Raising a lower bound a few Pauli strings at a time: 10 electrons in 8 orbitals of the anion [N-]=CC(=O)Cl

The anion C₂HClNO⁻ (SMILES [N-]=CC(=O)Cl, with its heavy atoms numbered from the left). Bond lengths in Å: C3–O 1.19; C3–Cl 1.99. We keep 10 electrons in 8 localized RHF/6-31G orbitals, and freeze the other 36. Filled in the mean field: 1 = σ(C3–O), 2 = σ(C3–Cl), 3 = π(C3–O), 4 = p(O), 5 = p(N). Empty: 6 = π*(C3–O), 7 = σ*(C3–Cl), 8 = σ*(C3–O).

We keep only the states in which each of the orbital pairs (1, 8), (2, 7) and (3, 6) holds one up and one down electron. Orbitals 4 and 5 stay full. Each electron is then a qubit, which is 0 in the first orbital of its pair and 1 in the second. Qubits 1, 2 and 3 are the pairs' up electrons, and 4, 5 and 6 their down electrons. Leaving out states can only raise the energy, so a lower bound for these qubits is not one for the whole active space. In Pauli strings, with rounded coefficients in millihartree and without its constant or any very small terms, H is defined as the average of this sum and its image under the exchange of qubits 1 ↔ 4, 2 ↔ 5 and 3 ↔ 6:
231 X1 − 1602 Z1 + 149 X2 − 643 Z2 + 172 X3 − 511 Z3 + 27 X1X2 + 5 X1Z2 − 3 Y1Y2 + 4 Z1X2 − 9 Z1Z2 + 164 X1X3 − 86 X1Z3 − 21 Y1Y3 − 18 Z1X3 − 8 Z1Z3 + 175 X1X4 − 32 X1Z4 + 19 Z1Z4 + 47 X1X5 − 9 X1Z5 − 4 Z1Z5 + 242 X1X6 − 109 X1Z6 − 23 Z1X6 + 23 Z1Z6 + 30 X2X3 − 15 X2Z3 + 2 Z2X3 + 97 X2X5 − 116 X2Z5 + 50 Z2Z5 + 42 X2X6 − 23 X2Z6 + 3 Z2Z6 + 143 X3X6 − 132 X3Z6 + 36 Z3Z6

E₀ is the lowest eigenvalue of this H. Its energy is linear in the moments, the expectation values of Pauli strings. As H is real, we can take the state to be real, so that strings with an odd number of Y's have moment zero. We also average the state over the exchange, so that a string and its image have the same moment. Minimizing ⟨H⟩ over all values of the moments that meet a chosen set of necessary conditions is a semidefinite program, and gives a lower bound (the moment or sum-of-squares hierarchy, or bootstrap).

The conditions that we impose are:
- Box bounds: every moment is within ±1.
- The square O†O has ⟨O†O⟩ ≥ 0 for every real combination O of the operators in a chosen basis, so that their moment matrix ⟨A†B⟩ is positive semidefinite. The basis can hold 1 and any string on one or two qubits, times i if it has an odd number of Y's. Products follow from X² = Y² = Z² = 1, XY = iZ, YZ = iX and ZX = iY. A moment enters the program when it first appears in H or in a condition, so a larger basis can bring new unknowns. So we test a candidate on the known part of its matrix, leaving out the operators whose products with it are new moments.

This H is small enough to diagonalize, so we do that first. To make a trial state, we take the main kets of the exact lowest state, and optimize and round their amplitudes. This trial state, which we don't normalize, gives an upper bound. Its kets give the qubits in order, with Z = 1 on 0 and Z = −1 on 1.
ψ = 500|000000⟩ − 70|001001⟩ − 37|010010⟩ − 25|100100⟩ − 25|001100⟩ − 25|100001⟩ + 20|001000⟩ + 20|000001⟩ − 15|101000⟩ − 15|000101⟩ − 8|001010⟩ − 8|010001⟩ + 6|010000⟩ + 6|000010⟩ + 5|101001⟩ + 5|001101⟩ + 5|101101⟩ + 5|011011⟩ − 4|010100⟩ − 4|100010⟩ − 2|100000⟩ − 2|011000⟩ − 2|000100⟩ + 2|110110⟩ + 2|011110⟩ − 2|000011⟩ + 2|110011⟩ − |110000⟩ + |111010⟩ − |000110⟩ + |011101⟩ + |010111⟩
Its energy is U ≈ −2700.806, and its correlation energy, counted from its first ket, is 55. By the gap we mean U minus the lower bound, and by a gain or loss a rise or fall of the lower bound. We also use E₀ to judge our progress and decide when to stop.

We start with these operators in the basis:
Basis: 1
The bound is then −5025.

At each step we look for single operators or small groups that would rule out the current minimizer, and shortlist them, mainly by cheap estimates that use ψ. We try each candidate by solving again, and keep the one that raises the bound most per operator. Those that we show or work through are picked afterwards: the winner, and a sample that favours large gains and violations. Choices are made before rounding, and ties or very near ties are broken arbitrarily. Gains, losses and computed bounds follow from the rounded gaps, so a very small gain or loss shows as zero. Moments, matrix entries, weights and other diagnostics are each rounded from unrounded values, so they can disagree in the last digits, or show as zero when small. Numbers are computed in floating point unless they are called proved. Proved bounds are rounded outwards, and the windows between them come from the printed numbers, as do percentages. By the minimizer we mean the optimal moments, taken near their analytic centre if they aren't unique.

The dual solution is a certificate: it writes ⟨H⟩ as the bound plus nonnegative terms, such as weighted squares. A term's slack is its value in ψ, so the slacks add up to the gap and show where the bound, or ψ, falls short. In a tight certificate, an operator's square can therefore have a large weight only if the operator nearly annihilates ψ. A certificate's split into squares isn't unique, so squares that we quote in different places can come from different splits. In tables, O combines the new operators, and perhaps some already in the basis, so that its square has a negative average at the minimizer.

Step 1. The gap is 2324. We try 13 candidates, and show 8.
Terms with most slack, taking at most one from each block: 231(1 + ⟨X1⟩) has 227; 242(1 + ⟨X1X6⟩) has 221; 172(1 + ⟨X3⟩) has 183.
The off-diagonal moments that lower the minimizer's energy most, relative to ψ, are ⟨X1⟩ = −1 (−0.02 in ψ; coefficient 231 in ⟨H⟩, counting every term with this moment), ⟨X1X6⟩ = −1 (−0.09 in ψ; coefficient 242 in ⟨H⟩), ⟨X3⟩ = −1 (0.06 in ψ; coefficient 172 in ⟨H⟩) and ⟨X1X4⟩ = −1 (−0.09 in ψ; coefficient 175 in ⟨H⟩).
add | O | ⟨O†O⟩ | in ψ | gain
X1, X3, X4 | X1 + X3 + X4 + 1 | −8.0 | 3.6 | 604
X1, X3, X6 | X1 + X3 + X6 + 1 | −8.0 | 3.4 | 523
X1, X3, Z6 | X1 + X3 − Z6 + 1 | −8.0 | 1.9 | 562
X1, X6 | X1 + X6 + 1 | −3.0 | 2.9 | 310
X2, X3, X4 | X2 + X3 + X4 + 1 | −8.0 | 3.9 | 417
X2, X2X3, X2X4 | X2 + X2X3 + X2X4 + 1 | −8.0 | 3.9 | 417
X2, X2X4, X2X6 | X2 + X2X4 + X2X6 + 1 | −8.0 | 4.0 | 409
X6, X1X6, X5X6 | X6 + X1X6 + X5X6 + 1 | −8.0 | 3.9 | 417
We keep X1, X3 and X4. The new certificate has X1 in the square of X4 + 0.94 X3 + 0.73 X1 + 0.52, with weight 120, and its cross terms with X1 supply all of the coefficient 164 of ⟨X1X3⟩ in ⟨H⟩.

Step 2. The gap is 1720. We try 29 candidates, and show 8.
Off the diagonal, the energy is lowered most by ⟨X3⟩ = −0.96 (0.06 in ψ; coefficient 172 in ⟨H⟩), ⟨X2⟩ = −1 (0.02 in ψ; coefficient 149 in ⟨H⟩), ⟨X1X4⟩ = −0.90 (−0.09 in ψ; coefficient 175 in ⟨H⟩) and ⟨X3Z6⟩ = 1 (0.09 in ψ; coefficient −132 in ⟨H⟩).
The minimizer has ⟨X3⟩ = −0.96 (0.06 in ψ; coefficient 172 in ⟨H⟩), ⟨Z1X3⟩ = 1 (0.07 in ψ; coefficient −18 in ⟨H⟩) and ⟨Z1⟩ = 1. For O = X3 − Z1X3 + 1,
⟨O†O⟩ = 3 − 2⟨Z1⟩ + 2⟨X3⟩ − 2⟨Z1X3⟩ = 3.00 − 2.00 − 1.92 − 2.00 = −2.92, against 1.0 in ψ.
Adding Z1X3 would bring in the new moment ⟨Z1X3X4⟩, and constrain ⟨Z1⟩ and ⟨Z1X3⟩, whose box-bound terms have slack 19 + 17 = 36. It gains 36.
Other candidates:
add | O | ⟨O†O⟩ | in ψ | gain
X2, X5, Z6 | X2 + X3 + X5 − Z6 + 1 | −15 | 2.7 | 683
Z3 | X1 − Z3 + X4 | −2.8 | 2.8 | 269
X5 | X3 + X5 + 1 | −2.9 | 3.1 | 133
Z6 | X3 − Z6 + 1 | −2.9 | 1.0 | 381
Z1X4 | X4 + 0.7 X1 − 0.7 Z1X4 | −0.68 | 0.47 | 71
X2X3 | X3 + X2X3 + 1 | −2.9 | 3.2 | 59
iY3X6 | X3 + 0.7 iY3X6 + 0.7 | −0.76 | 1.9 | 101
We keep Z6. To see why Z6 and the constant go together, note that Z6|000000⟩ = |000000⟩. So this ket of ψ is annihilated by Z6 − 1. Its square averages to 0.10 in ψ, against 1.0 for Z6 alone. The new certificate has Z6 in the square of Z6 − 0.27 X3 − 0.23 X1 − 1.06 + …, with weight 241, and its cross terms with Z6 supply all of the coefficient −132 of ⟨X3Z6⟩ in ⟨H⟩.

Step 3. The gap is 1339. We try 29 candidates, and show 9.
Terms with most slack: the square of X4 + 0.98 X3 + 0.68 X1 + 0.61 + … with weight 126 has 263; 149(1 + ⟨X2⟩) has 152.
The minimizer has ⟨X3⟩ = −0.93 (0.06 in ψ; coefficient 172 in ⟨H⟩), ⟨Z1X6⟩ = 1 (0.07 in ψ; coefficient −23 in ⟨H⟩) and ⟨Z1⟩ = 1. For O = X3 − X3Z4 + 1,
⟨O†O⟩ = 3 − 2⟨Z1⟩ + 2⟨X3⟩ − 2⟨Z1X6⟩ = 3.00 − 2.00 − 1.86 − 2.00 = −2.86, against 1.0 in ψ.
Adding X3Z4 would bring in the new moments ⟨X1X3Z4⟩ and ⟨Z1Z3X6⟩, and constrain ⟨Z1X6⟩ and ⟨Z1⟩, whose box-bound terms have slack 22 + 19 = 41. It gains 100.
Other candidates:
add | O | ⟨O†O⟩ | in ψ | gain
X2 | X2 − Z6 + 1 | −3.0 | 1.1 | 139
X2, Z3, X5 | X2 − Z3 + X5 − Z6 + 1 | −15 | 2.8 | 382
X2, X5 | X2 + X5 − Z6 + 1 | −8.0 | 1.8 | 302
iY4 | X4 + 0.8 iY4 + 0.6 X3 | −0.50 | 0.32 | 154
X5 | X5 − Z6 + 1 | −3.0 | 1.1 | 144
Z1X3 | X3 − Z1X3 + 1 | −2.9 | 1.0 | 35
X2Z6 | Z6 + X2Z6 − 1 | −3.0 | 1.1 | 46
Z3Z6 | Z6 − Z3Z6 − 1 | −3.0 | 1.2 | 85
We keep iY4. Note that iY4|000000⟩ = −X4|000000⟩. So this ket of ψ is annihilated by iY4 + X4. Its square averages to 0.024 in ψ, against 1.0 for iY4 alone. The new certificate has iY4 in the square of X4 + iY4 + 0.15 X3 + 0.11 X1 + …, with weight 802.

Step 4. The gap is 1185. We try 29 candidates, and show 8.
(a) The minimizer has ⟨X2⟩ = −1 (0.02 in ψ; coefficient 149 in ⟨H⟩), ⟨X2Z6⟩ = 1 (0.02 in ψ; coefficient −23 in ⟨H⟩) and ⟨Z3⟩ = 1.00. For O = X2 − Z6 + 1,
⟨O†O⟩ = 3 − 2⟨X2Z6⟩ + 2⟨X2⟩ − 2⟨Z3⟩ = 3.00 − 2.00 − 2.00 − 2.00 = −3.00, against 1.1 in ψ.
Adding X2 would constrain ⟨X2⟩, ⟨X1X5⟩, ⟨X2X3⟩, ⟨X1X2⟩ and ⟨X2Z6⟩, whose box-bound terms have slack 152 + 46 + 30 + 27 + 22 = 277. It gains 154.
(b) The minimizer has ⟨X2Z3⟩ = 1 (0.02 in ψ; coefficient −15 in ⟨H⟩) and ⟨X2X5⟩ = −1. For O = X2 + X5 − Z6 + 1,
⟨O†O⟩ = 4 + 2⟨X2X5⟩ − 2⟨X2Z6⟩ + 4⟨X2⟩ − 2⟨X2Z3⟩ − 2⟨Z3⟩ = 4.00 − 2.00 − 2.00 − 4.00 − 2.00 − 2.00 = −8.00, against 1.8 in ψ.
Adding X2 and X5 would constrain ⟨X2⟩, ⟨X2X5⟩, ⟨X1X5⟩, ⟨X2X6⟩ and 4 more, whose box-bound terms have slack 152 + 83 + 46 + 41 + 94 = 416. They gain 321, and separately they gain 154 and 151.
Gains from other candidates: iY1 → 88; Z1 → 99; X2, X5 and X6 → 447; X5 → 151; Z1Z6 → 46; iX3Y6 → 122.
We keep X2 and X5.

Step 5. The gap is 864. We try 30 candidates, and show 7.
Terms with most slack: the square of X3 + 0.94 X1 − 0.8 Z6 + 1.24 + … with weight 65 has 164; 116(1 − ⟨X2Z5⟩) has 113; 143(1 + ⟨X3X6⟩) has 105.
Off the diagonal, the energy is lowered most by ⟨X1X3⟩ = −0.98 (−0.04 in ψ; coefficient 164 in ⟨H⟩), ⟨X2Z5⟩ = 1 (0.02 in ψ; coefficient −116 in ⟨H⟩), ⟨X3X6⟩ = −1 (−0.26 in ψ; coefficient 143 in ⟨H⟩) and ⟨X2X5⟩ = −0.87 (−0.15 in ψ; coefficient 97 in ⟨H⟩).
The minimizer has ⟨X2X5⟩ = −0.87 (−0.15 in ψ; coefficient 97 in ⟨H⟩) and ⟨Z2⟩ = 1. For O = X2 + 0.8 iY2 + 0.7 X5,
⟨O†O⟩ = 2.13 − 1.6⟨Z2⟩ + 1.4⟨X2X5⟩ = 2.13 − 1.60 − 1.22 = −0.69, against 0.34 in ψ.
Adding iY2 would bring in the new moment ⟨Y1Y5⟩, and constrain ⟨Z2⟩, whose box-bound term has slack 8. It gains 92.
Other candidates:
add | O | ⟨O†O⟩ | in ψ | gain
Z2 | Z2 + Z6 − 1 | −3.0 | 1.0 | 139
iX2Y5 | X5 + 0.8 iX2Y5 + 0.7 X2 | −0.69 | 1.9 | 63
X2Z5 | X2Z5 − 0.8 X2 − 0.8 | −1.2 | 0.69 | 180
X2Z5, iY2Z5 | X2 − X2Z5 − iY2Z5 | −3.0 | 1.0 | 299
iY2X5 | X2 + 0.8 iY2X5 + 0.7 X5 | −0.69 | 1.9 | 61
Z2X5 | Z2X5 − 0.8 X5 − 0.8 | −1.2 | 0.69 | 180
We keep X2Z5. Note that X2Z5|000000⟩ = X2|000000⟩. So this ket of ψ is annihilated by X2Z5 − X2. Its square averages to 0.024 in ψ, against 1.0 for X2Z5 alone. The new certificate has X2Z5 in the square of X2Z5 − 0.9 X2 − 0.12 X5 − 0.16, with weight 357, and its cross terms with X2Z5 supply all of the coefficient −116 of ⟨X2Z5⟩ in ⟨H⟩.

Step 6. The gap is 684. We try 29 candidates, and show 8.
The minimizer has ⟨Z2Z6⟩ = −1 (0.94 in ψ), ⟨Z2⟩ = 0.97 and ⟨Z3⟩ = 1.00. For O = Z2 + Z6 − 1,
⟨O†O⟩ = 3 + 2⟨Z2Z6⟩ − 2⟨Z2⟩ − 2⟨Z3⟩ = 3.00 − 2.00 − 1.94 − 2.00 = −2.94, against 1.0 in ψ.
Adding Z2 would constrain ⟨X1Z5⟩, ⟨Z2Z6⟩, ⟨X1Z2⟩ and ⟨Z2X3⟩, whose box-bound terms have slack 9 + 6 + 5 + 2 = 22. It gains 48.
Other candidates:
add | O | ⟨O†O⟩ | in ψ | gain
iY2 | X2 + iY2 − X2Z5 | −2.9 | 1.0 | 111
Z4 | X1 + X3 − Z4 | −2.7 | 2.8 | 71
X6 | X3 + 0.8 X6 + 0.5 X1 + 0.6 | −1.4 | 1.9 | 153
Z1X2 | Z1X2 − 0.9 X2Z5 + 0.9 | −2.3 | 0.86 | 7
iY2Z5 | X2 − X2Z5 − iY2Z5 | −2.9 | 1.0 | 119
Z3X4 | X4 + iY4 − Z3X4 | −3.0 | 1.0 | 46
X3X6 | X3X6 + 0.8 X3 + 1 | −1.1 | 2.3 | 136
We keep X6.

Step 7. The gap is 531. We try 29 candidates, and show 8.
Off the diagonal, the energy is lowered most by ⟨X3X6⟩ = −0.99 (−0.26 in ψ; coefficient 143 in ⟨H⟩), ⟨X2Z5⟩ = 0.80 (0.02 in ψ; coefficient −116 in ⟨H⟩) and ⟨X1Z4⟩ = 1 (−0.02 in ψ; coefficient −32 in ⟨H⟩).
add | O | ⟨O†O⟩ | in ψ | gain
Z1 | Z1 − X3 − X6 | −3.0 | 2.2 | 122
iY2 | X2 + iY2 − X2Z5 | −2.8 | 1.0 | 110
Z3 | Z3 + Z6 − 1 | −2.9 | 1.2 | 81
Z4 | X3 − Z4 + X6 | −3.0 | 2.2 | 76
iY6 | iY4 − iY6 + 0.6 X4 − 0.6 X6 | −1.7 | 0.27 | 124
iY2Z5 | X2 − X2Z5 − iY2Z5 | −2.8 | 1.0 | 112
X3X6 | Z6 − X3X6 − 1.4 | −1.6 | 0.56 | 87
Z3X6 | X6 + 0.7 X3 − 0.7 Z3X6 | −0.78 | 0.28 | 77
We keep iY6. Note that iY6|000000⟩ = −X6|000000⟩. So this ket of ψ is annihilated by iY6 + X6. Its square averages to 0.10 in ψ, against 1.0 for iY6 alone. The new certificate has iY6 in the square of X6 − 0.87 Z6 + 0.83 iY6 − 0.08 iY4 + …, with weight 152, and its cross terms with iY6 supply all of the coefficient −21 of ⟨Y1Y3⟩ in ⟨H⟩.

Step 8. The gap is 407. We try 30 candidates, and show 8.
Terms with most slack: 50(1 + ⟨Z2Z5⟩) has 100; 36(1 + ⟨Z3Z6⟩) has 71.
add | O | ⟨O†O⟩ | in ψ | gain
Z1 | Z1 + Z6 − 1 | −2.8 | 1.0 | 126
iY2 | X2 + iY2 − X2Z5 | −2.9 | 1.0 | 104
Z2 | Z2 + Z6 − 1 | −2.7 | 1.0 | 40
Z4 | Z4 + 0.9 X5 − 0.9 Z6 | −2.1 | 0.92 | 82
Z1Z4 | Z1Z4 − 0.7 iY4 + 0.7 | −0.82 | 3.4 | 30
iZ1Y6 | X6 + iY6 − iZ1Y6 | −2.8 | 1.0 | 67
iY2Z5 | X2 − X2Z5 − iY2Z5 | −2.9 | 1.0 | 108
Z3X4 | X4 + iY4 − Z3X4 | −2.8 | 1.0 | 43
We keep Z1. Note that Z1|000000⟩ = |000000⟩. So this ket of ψ is annihilated by Z1 − 1. Its square averages to 0.024 in ψ, against 1.0 for Z1 alone. The new certificate has Z1 in the square of Z1 − 0.73 X4 − 0.7 iY4 − 1.58 + …, with weight 22, and its cross terms with Z1 supply all of the coefficient −32 of ⟨X1Z4⟩ in ⟨H⟩.

Step 9. The gap is 281.0. We try 29 candidates, and show 8.
Terms with most slack: 50(1 + ⟨Z2Z5⟩) has 100; 36(1 + ⟨Z3Z6⟩) has 71; 19(1 + ⟨Z1Z4⟩) has 38.
Off the diagonal, the energy is lowered most by ⟨X2Z5⟩ = 0.80 (0.02 in ψ; coefficient −116 in ⟨H⟩), ⟨X1Z6⟩ = 0.30 (0.00 in ψ; coefficient −109 in ⟨H⟩) and ⟨X3⟩ = −0.05 (0.06 in ψ; coefficient 172 in ⟨H⟩).
add | O | ⟨O†O⟩ | in ψ | gain
Z2 | Z1 − Z2 − Z6 | −2.9 | 1.0 | 35.8
Z3 | Z1 − Z3 − Z6 | −2.9 | 1.2 | 92.3
Z4 | Z1 + Z4 − 1 | −3.0 | 1.0 | 38.8
iY5, iZ2Y5 | X5 + iY5 − iZ2Y5 | −2.8 | 1.0 | 105.9
iY1Z2 | iY1Z2 + 0.9 Z1 − 0.9 X2 | −1.9 | 2.5 | 12.0
Z1X4 | X4 + iY4 − Z1X4 | −3.0 | 1.0 | 37.8
iY2Z5 | X2 − X2Z5 − iY2Z5 | −2.8 | 1.0 | 103.6
Z2Z6 | Z6 − Z2Z6 − 1 | −2.7 | 1.0 | 12.6
We keep iY2Z5.

Step 10. The gap is 177.4. We try 29 candidates, and show 6.
Terms with most slack: 36(1 + ⟨Z3Z6⟩) has 71; 19(1 + ⟨Z1Z4⟩) has 38.
Off the diagonal, the energy is lowered most by ⟨X1Z6⟩ = 0.33 (0.00 in ψ; coefficient −109 in ⟨H⟩), ⟨X3X6⟩ = −0.36 (−0.26 in ψ; coefficient 143 in ⟨H⟩) and ⟨X2Z5⟩ = 0.14 (0.02 in ψ; coefficient −116 in ⟨H⟩).
add | O | ⟨O†O⟩ | in ψ | gain
Z2 | Z1 − Z2 − Z6 | −2.8 | 1.0 | 30.7
Z3 | Z1 − Z3 − Z6 | −2.8 | 1.2 | 92.1
Z3, Z4, Z5 | Z1 − Z3 + Z4 − Z5 | −7.8 | 0.16 | 160.0
Z4 | Z1 + Z4 − 1 | −3.0 | 1.0 | 38.6
Z1Z3, Z1Z6 | Z1Z3 + Z1Z6 − 1 | −2.8 | 1.2 | 64.5
Z2X6 | X6 + iY6 − Z2X6 | −2.7 | 1.0 | 5.7
We keep Z3.

Step 11. The gap is 85.3. We try 29 candidates, and show 11.
(a) The minimizer has ⟨Z1Z4⟩ = −1 (0.99 in ψ) and ⟨Z1⟩ = 0.99. For O = Z1 + Z4 − 1,
⟨O†O⟩ = 3 + 2⟨Z1Z4⟩ − 4⟨Z1⟩ = 3.00 − 2.00 − 3.96 = −2.96, against 1.0 in ψ.
Adding Z4 would bring in the new moment ⟨Z1Z2X5⟩, and constrain ⟨Z1Z4⟩, whose box-bound term has slack 38. It gains 37.2.
(b) For O = Z1 − Z1Z4 − 1,
⟨O†O⟩ = 3 − 4⟨Z1⟩ + 2⟨Z1Z4⟩ = 3.00 − 3.96 − 2.00 = −2.96, against 1.0 in ψ.
Adding Z1Z4 would bring in 4 new moments, and constrain ⟨Z1Z4⟩, whose box-bound term has slack 38. It gains 38.1.
Gains from other candidates: Z2 → 31.2; Z5 → 30.2; X1X2 → 7.1; Z1X4 → 37.5; iZ1Y4 → 37.2; iY1Z5 → 12.1; Z1X6 and Z4X6 → 38.9; Z2Z4 → 11.6; iZ2Y6 → 5.7.
We keep Z1Z4.

Step 12. The gap is 47.2. We try 29 candidates, and show 9.
Terms with most slack: the square of X2Z5 − 0.91 X2 − 0.17 X5 − 0.24 + … with weight 298 has 11; 9.0(1 − ⟨X1Z5⟩) has 9; 3.0(1 + ⟨Z2Z6⟩) has 6.
(a) The minimizer has ⟨Z2Z6⟩ = −1 (0.94 in ψ), ⟨Z1Z3⟩ = 0.97 and ⟨Z1Z5⟩ = 1. For O = Z1 − Z3 − Z5,
⟨O†O⟩ = 3 − 2⟨Z1Z3⟩ − 2⟨Z1Z5⟩ + 2⟨Z2Z6⟩ = 3.00 − 1.94 − 2.00 − 2.00 = −2.94, against 1.0 in ψ.
Adding Z5 would bring in the new moments ⟨Z2Z3⟩, ⟨Z2X6⟩ and ⟨Z1Z2Z4⟩, and constrain ⟨X1Z5⟩, ⟨Z2Z6⟩, ⟨X1Z2⟩, ⟨Z2X3⟩ and ⟨Z1Z5⟩, whose box-bound terms have slack 9.1 + 5.8 + 4.9 + 2.1 + 0.1 = 22.0. It gains 30.2.
(b) The minimizer has ⟨Z2⟩ = 0.96 and ⟨Z3⟩ = 0.93. For O = Z2 + Z6 − 1,
⟨O†O⟩ = 3 + 2⟨Z2Z6⟩ − 2⟨Z2⟩ − 2⟨Z3⟩ = 3.00 − 2.00 − 1.92 − 1.86 = −2.78, against 1.0 in ψ.
Adding Z2 would bring in the new moments ⟨Z2Z3⟩, ⟨Z2X6⟩ and ⟨Z1Z2Z4⟩, and constrain ⟨X1Z5⟩, ⟨Z2Z6⟩, ⟨X1Z2⟩, ⟨Z2X3⟩ and ⟨Z1Z2⟩, whose box-bound terms have slack 9.1 + 5.8 + 4.9 + 2.1 + 0.2 = 22.1. It gains 31.2.
Gains from other candidates: Z4 → 0.2; X1X2 and Y1Y2 → 11.9; X1Z5 → 8.8; Z2X4 → 9.0; Z2X4 and Z2Z5 → 22.2; Z2X6 → 5.5; iZ4Y5 → 6.3.
We keep Z2. The new certificate has Z2 in the square of X2 − 0.84 X2Z5 − 0.42 Z2 + 0.1 X4 + …, with weight 111, and its cross terms with Z2 supply all of the coefficient −9 of ⟨X1Z5⟩ in ⟨H⟩.

Step 13. The gap is 16.02. We try 30 candidates, and show 10.
Terms with most slack: the square of X6 + 0.92 iY6 − 0.44 Z6 + 0.79 + … with weight 128 has 6.0; 3.0(1 − ⟨Y1Y2⟩) has 3.0.
(a) The minimizer has ⟨Y1Y2⟩ = 1 (0.01 in ψ; coefficient −3 in ⟨H⟩) and ⟨Z1Z5⟩ = 1. For O = iY1Z5 + 0.7 X1 − 0.7 iY2Z5,
⟨O†O⟩ = 1.98 − 1.4⟨Z1Z5⟩ − 1.4⟨Y1Y2⟩ = 1.98 − 1.40 − 1.40 = −0.82, against 0.60 in ψ.
Adding iY1Z5 would bring in 4 new moments. It gains 3.93.
(b) The minimizer has ⟨Z1⟩ = 0.99. For O = iY4 + 0.7 X4 − 0.7 iY5,
⟨O†O⟩ = 1.98 − 1.4⟨Z1⟩ − 1.4⟨Y1Y2⟩ = 1.98 − 1.39 − 1.40 = −0.81, against 0.59 in ψ.
Adding iY5 would bring in the new moment ⟨Y2Y3⟩. It gains 7.41.
Gains from other candidates: Z5 → 1.74; Y1Y2 → 2.75; Z1Z6 → 0.74; X3X6 → 4.52; Z3X6 → 4.29; X4Z5 and Z4X5 → 3.63; Y4Y5 → 2.37; iZ4Y5 → 6.76.
We keep iY5. The new certificate has iY5 in the square of iY5 + 0.99 X5 + 0.37 X2 + 0.33 iY2Z5 + …, with weight 65.

If a square averages to −v at the minimizer, forcing it up to zero should raise the bound by about kv²/2, where k is its stiffness. A new operator often gains more than that, since it allows other squares too. One extra solve gives the stiffness of every square: 1/k = gᵀ(∇²Φ)⁻¹g, where g is the gradient of that average with respect to the independent moments, and Φ = −μ Σ log det is the interior-point solver's barrier, summed over the blocks and scalar inequalities, at the central path's point with μ = gap/200. These estimates can be a poor guide, so we leave them out at steps where box bounds account for much of the gap, and out of a step's table, or its set of worked examples, if that has an estimate far above the gap.

Step 14. The gap is 8.61. We try 29 candidates, and show 8.
Terms with most slack: the square of X6 + 0.94 iY6 − 0.41 Z6 + 0.71 + … with weight 130 has 5.4.
(a) The minimizer has ⟨Z3Z6⟩ = 0.73 (0.98 in ψ), ⟨X3X6⟩ = −0.34 (−0.26 in ψ; coefficient 143 in ⟨H⟩) and ⟨Z3⟩ = 0.930. For O = Z3 + Z6 − 0.6 X3X6 − 1.9,
⟨O†O⟩ = 5.97 + 2⟨Z3Z6⟩ − 7.6⟨Z3⟩ + 2.28⟨X3X6⟩ = 5.97 + 1.46 − 7.07 − 0.78 = −0.42, against 0.10 in ψ.
Adding X3X6 would bring in 6 new moments, and give the enlarged matrix the lowest eigenvalue −0.070, whose eigenvector's square has stiffness 2800, which suggests a gain of 6.9. It gains 4.59.
(b) The minimizer has ⟨Z1Z6⟩ = 0.86 (0.95 in ψ), ⟨Z1Z3⟩ = 0.974 (0.944 in ψ) and ⟨Z1Z4⟩ = 0.998 (0.986 in ψ). For O = Z1Z4 − 0.4 Z1Z6 − 0.6,
⟨O†O⟩ = 1.52 − 0.8⟨Z1Z3⟩ − 1.2⟨Z1Z4⟩ + 0.48⟨Z1Z6⟩ = 1.520 − 0.779 − 1.198 + 0.413 = −0.044, against 0.038 in ψ.
Adding Z1Z6 would bring in 7 new moments, and give eigenvalue −0.066 and stiffness 540, so we expect 1.2. It gains 0.72.
Gains from other candidates: X1Z2 → 0.49; iY1Z2 → 0.53; iY2X4 and Y2Y4 → 0.47; iY2X5 → 0.89; Z3X6 → 4.34; Z3Z6 → 2.41.
We keep X3X6.

Step 15. The gap is 4.02. We try 29 candidates, and show 7.
Terms with most slack: the square of X4 + 0.96 iY4 + 0.52 X6 − 0.5 Z1 + … with weight 95 has 1.4.
(a) The minimizer has ⟨X1Z2⟩ = −0.14 (−0.02 in ψ; coefficient 5 in ⟨H⟩), ⟨Z1⟩ = 0.99, ⟨X1Z5⟩ = 0.01 and ⟨Z2Z5⟩ = 1.00. For O = Z5 − 0.9 Z2 + 0.9 X4 + 0.9 iY4,
⟨O†O⟩ = 3.43 − 1.8⟨Z2Z5⟩ + 1.8⟨X1Z2⟩ − 1.62⟨X1Z5⟩ − 1.62⟨Z1⟩ = 3.43 − 1.80 − 0.25 − 0.02 − 1.60 = −0.24, against 0.029 in ψ.
Adding Z5 would give eigenvalue −0.10 and stiffness 590, so we expect 3.0. It gains 1.08.
(b) The minimizer has ⟨Z1X3Z4X6⟩ = −0.55 (−0.27 in ψ; coefficient 0 in ⟨H⟩) and ⟨Z1Z6⟩ = 0.887. For O = Z4X6 − 0.9 Z3X6 + 0.5 Z1X3,
⟨O†O⟩ = 2.06 − 1.8⟨Z1Z6⟩ + ⟨Z1X3Z4X6⟩ = 2.060 − 1.597 − 0.550 = −0.087, against 0.076 in ψ.
Adding Z1X3, Z3X6 and Z4X6 would bring in 16 new moments, and give eigenvalue −0.13 and stiffness 280, so we expect 2.4. They gain 0.65, and separately they gain 0.48, 0.10 and 0.35.
Gains from other candidates: iY1 → 0.87; iX2Y5 → 0.88; iX3Y6 → 0.63; iY3X6 → 0.57; Z4Z6 → 0.34.
We keep Z5.

With 18 operators added, the bound is −2703.747 and the gap is 2.941. We stop here to keep the program small.

Putting every allowed operator into the basis would leave a gap of 0.111.

To see which of the first 14 choices still matter, we take each out of the final basis in turn:
operators | gain when added | loss if removed now
X1, X3, X4 | 604 | 1093
Z6 | 381 | 123.9
iY4 | 154 | 190.9
X2, X5 | 321 | 189.6
X2Z5 | 180 | 2.84
X6 | 153 | 159.7
iY6 | 124 | 46.6
Z1 | 126 | 126.9
iY2Z5 | 103.6 | 2.97
Z3 | 92.1 | 82.6
Z1Z4 | 38.1 | 37.6
Z2 | 31.2 | 1.34
iY5 | 7.41 | 6.83
X3X6 | 4.59 | 4.44

The sum-of-squares certificate for the conditions that we chose, rounded to rational numbers and verified in exact arithmetic, proves E₀ ≥ −2703.747. These are some of its main squares:
weight | operator | slack
759 | X4 + 0.99 iY4 + 0.12 X3 + 0.13 + … | 0.44
224 | X2Z5 + 0.79 iY2Z5 − 0.21 X2 + 0.14 Z5 + … | 0.05
177 | X6 + 0.98 iY6 + 0.27 X3 + 0.41 + … | 0.36
94 | X5 + 0.99 iY5 + 0.27 X2 + 0.24 + … | 0.15
51 | Z1 − 0.41 Z1Z4 + 0.16 Z6 − 0.48 + … | 1.08
10 | Z6 + 0.94 Z3 − 0.54 X3X6 − 2.1 + … | 0.46

With the trial state, we have proved −2703.747 ≤ E₀ ≤ −2700.805, a window of 2.942, or 5.3% of ψ's correlation energy. Our earlier diagonalization gave E₀ ≈ −2700.916, so the lower bound is off by 2.831 and the upper by 0.111.